Charge transfer with four strictly correlated electrons on 7 sites of a face-centred cubic lattice

A finite lattice model has four electrons, at most one per site. With coordinates in units of 1/√2, the sites are A (0,1,0), B (0,3,0), C (0,0,1), D (0,2,1), E (1,3,1), F (0,1,2), G (1,2,2). The Coulomb pair energy 100/r is rounded to w = 100, 71, 58, 50, 45 at squared distances r² = 1, 2, 3, 4, 5. For 0 ≤ x ≤ 0.7 the mean occupations are ρ = A 0.35, B 0.3 + x, C 0.3 + x, D 0.75 − x, E 0.65, F 0.65, G 1 − x. A plan is a mixture of configurations (lists of occupied sites) with these means, and V(x) is the least mean repulsion of any plan.

The pair energies are
   B   C   D   E   F   G
A 71 100 100  58  71  58
B     45 100 100  50  58
C         71  45 100  58
D            100 100 100
E                 58 100
F                    100

Lower bounds. For a potential u on the sites, let c be the least of repulsion minus summed u over the 35 configurations. Averaging over a plan gives V(x) ≥ c + Σ u_i ρ_i(x), a line of slope u_B + u_C − u_D − u_G. Each u below is optimal at the stated x, and a configuration that attains c is in brackets.
1. At x = 0, u = (42, 21, 0, 155, 71, 84, 113) has c = 487 − 352 = 135 (ADEF) and Σuρ = 351 − 247x, so V ≥ 486 − 247x.
2. At x = 0.7, u = (55, 42, 45, 97, 29, 34, 0) has c = 487 − 239 = 248 (ABCD) and Σuρ = 159.05 − 10x, so V ≥ 407.05 − 10x.
3. Lines 1 and 2 cross at x ≈ 0.33, where u = (10, 31, 0, 107, 68, 73, 68) has c = 408 − 182 = 226 (ABEF) and Σuρ = 252.7 − 144x, so V ≥ 478.7 − 144x.
4. Lines 1 and 3 cross at x ≈ 0.07, where u = (13, 34, 0, 118, 76, 76, 76) has c = 487 − 283 = 204 (ADEF) and Σuρ = 278.05 − 160x, so V ≥ 482.05 − 160x.
5. Lines 2 and 3 cross at x ≈ 0.53, where u = (34, 0, 24, 76, 29, 42, 29) has c = 390 − 87 = 303 (ABCG) and Σuρ = 151.25 − 81x, so V ≥ 454.25 − 81x.
6. Lines 1 and 4 cross at x ≈ 0.05, where u = (42, 21, 0, 147, 63, 76, 105) has c = 487 − 328 = 159 (ADEF) and Σuρ = 326.6 − 231x, so V ≥ 485.6 − 231x.
7. Lines 3 and 4 cross at x ≈ 0.21, where u = (13, 34, 0, 113, 71, 76, 71) has c = 408 − 194 = 214 (ABEF) and Σuρ = 266.05 − 150x, so V ≥ 480.05 − 150x.
8. Lines 3 and 5 cross at x ≈ 0.39, where u = (26, 0, 16, 76, 37, 42, 37) has c = 408 − 105 = 303 (ABEF) and Σuρ = 159.25 − 97x, so V ≥ 462.25 − 97x.
9. Lines 2 and 5 cross at x ≈ 0.66, where u = (34, 0, 24, 76, 8, 34, 0) has c = 390 − 58 = 332 (ABCG) and Σuρ = 103.4 − 52x, so V ≥ 435.4 − 52x.

Upper bounds. At both ends, and wherever the highest line changes, a plan attains it:
x = 0: 0.3 BDFG + 0.3 CDEG + 0.25 AEFG + 0.05 ADEG + 0.05 ADFG + 0.05 DEFG costs 0.3·508 + 0.3·474 + 0.25·445 + 0.05·516 + 0.05·529 + 0.05·558 = 486.
Lines 1 and 6, x = 0.4/16 = 0.025: 0.325 BDFG + 0.325 CDEG + 0.275 AEFG + 0.025 ADEF + 0.025 ADEG + 0.025 ADFG costs 0.325·508 + 0.325·474 + 0.275·445 + 0.025·487 + 0.025·516 + 0.025·529 = 479.825.
Lines 6 and 4, x = 3.55/71 = 0.05: 0.3 AEFG + 0.3 BDFG + 0.3 CDEG + 0.05 ADEF + 0.05 BCDG costs 0.3·445 + 0.3·508 + 0.3·474 + 0.05·487 + 0.05·432 = 474.05.
Lines 4 and 7, x = 2/10 = 0.2: 0.35 BCDG + 0.3 AEFG + 0.15 BEFG + 0.15 CDEF + 0.05 ADEF costs 0.35·432 + 0.3·445 + 0.15·466 + 0.15·474 + 0.05·487 = 450.05.
Lines 7 and 3, x = 1.35/6 = 0.225: 0.35 BCDG + 0.3 AEFG + 0.175 CDEF + 0.125 BEFG + 0.05 ABEF costs 0.35·432 + 0.3·445 + 0.175·474 + 0.125·466 + 0.05·408 = 446.3.
Lines 3 and 8, x = 16.45/47 = 0.35: 0.35 BCDG + 0.3 AEFG + 0.25 BCEF + 0.05 ABEF + 0.05 CDEF costs 0.35·432 + 0.3·445 + 0.25·398 + 0.05·408 + 0.05·474 = 428.3.
Lines 8 and 5, x = 8/16 = 0.5: 0.4 BCEF + 0.2 BCDG + 0.15 ABFG + 0.15 ACEG + 0.05 ABEF + 0.05 CDEF costs 0.4·398 + 0.2·432 + 0.15·408 + 0.15·419 + 0.05·408 + 0.05·474 = 413.75.
Lines 5 and 9, x = 18.85/29 = 0.65: 0.55 BCEF + 0.25 ABCG + 0.1 BCDG + 0.05 ABEF + 0.05 ACEF costs 0.55·398 + 0.25·390 + 0.1·432 + 0.05·408 + 0.05·432 = 401.6.
Lines 9 and 2, x = 28.35/42 = 0.675: 0.6 BCEF + 0.3 ABCG + 0.025 ABEF + 0.025 ACDE + 0.025 BCDF + 0.025 BCDG costs 0.6·398 + 0.3·390 + 0.025·408 + 0.025·474 + 0.025·466 + 0.025·432 = 400.3.
x = 0.7: 0.6 BCEF + 0.3 ABCG + 0.05 ABCE + 0.05 BCDF costs 0.6·398 + 0.3·390 + 0.05·419 + 0.05·466 = 400.05.
Mixing neighbouring plans attains it in between, so V is exact throughout. Its greatest sag below its end-to-end chord is 14.73, and relative to that the largest gap was 183% with 2 lines, 63% with 3 or 4, 12% with 5 to 7 and 2.9% with 8.

At a kink two potentials are optimal, so their difference stops a combination of counts n from fluctuating:
x | slope | in every optimal plan
0.025 | −247 → −231 | n(ABC) = 1
0.05 | −231 → −160 | 42n(BE) + 29n(CF) = 71
0.2 | −160 → −150 | n(DEG) = 2
0.225 | −150 → −144 | n(C) − n(D) = 0
0.35 | −144 → −97 | n(AC) = 1
0.5 | −97 → −81 | n(AC) − n(EG) = 0
0.65 | −81 → −52 | 29n(G) + 21n(E) + 8n(F) = 29, and also n(EG) = 1
0.675 | −52 → −10 | n(B) − n(FG) = 0
For any bias b between −231 and −160, V(x) − bx is least at x = 0.05.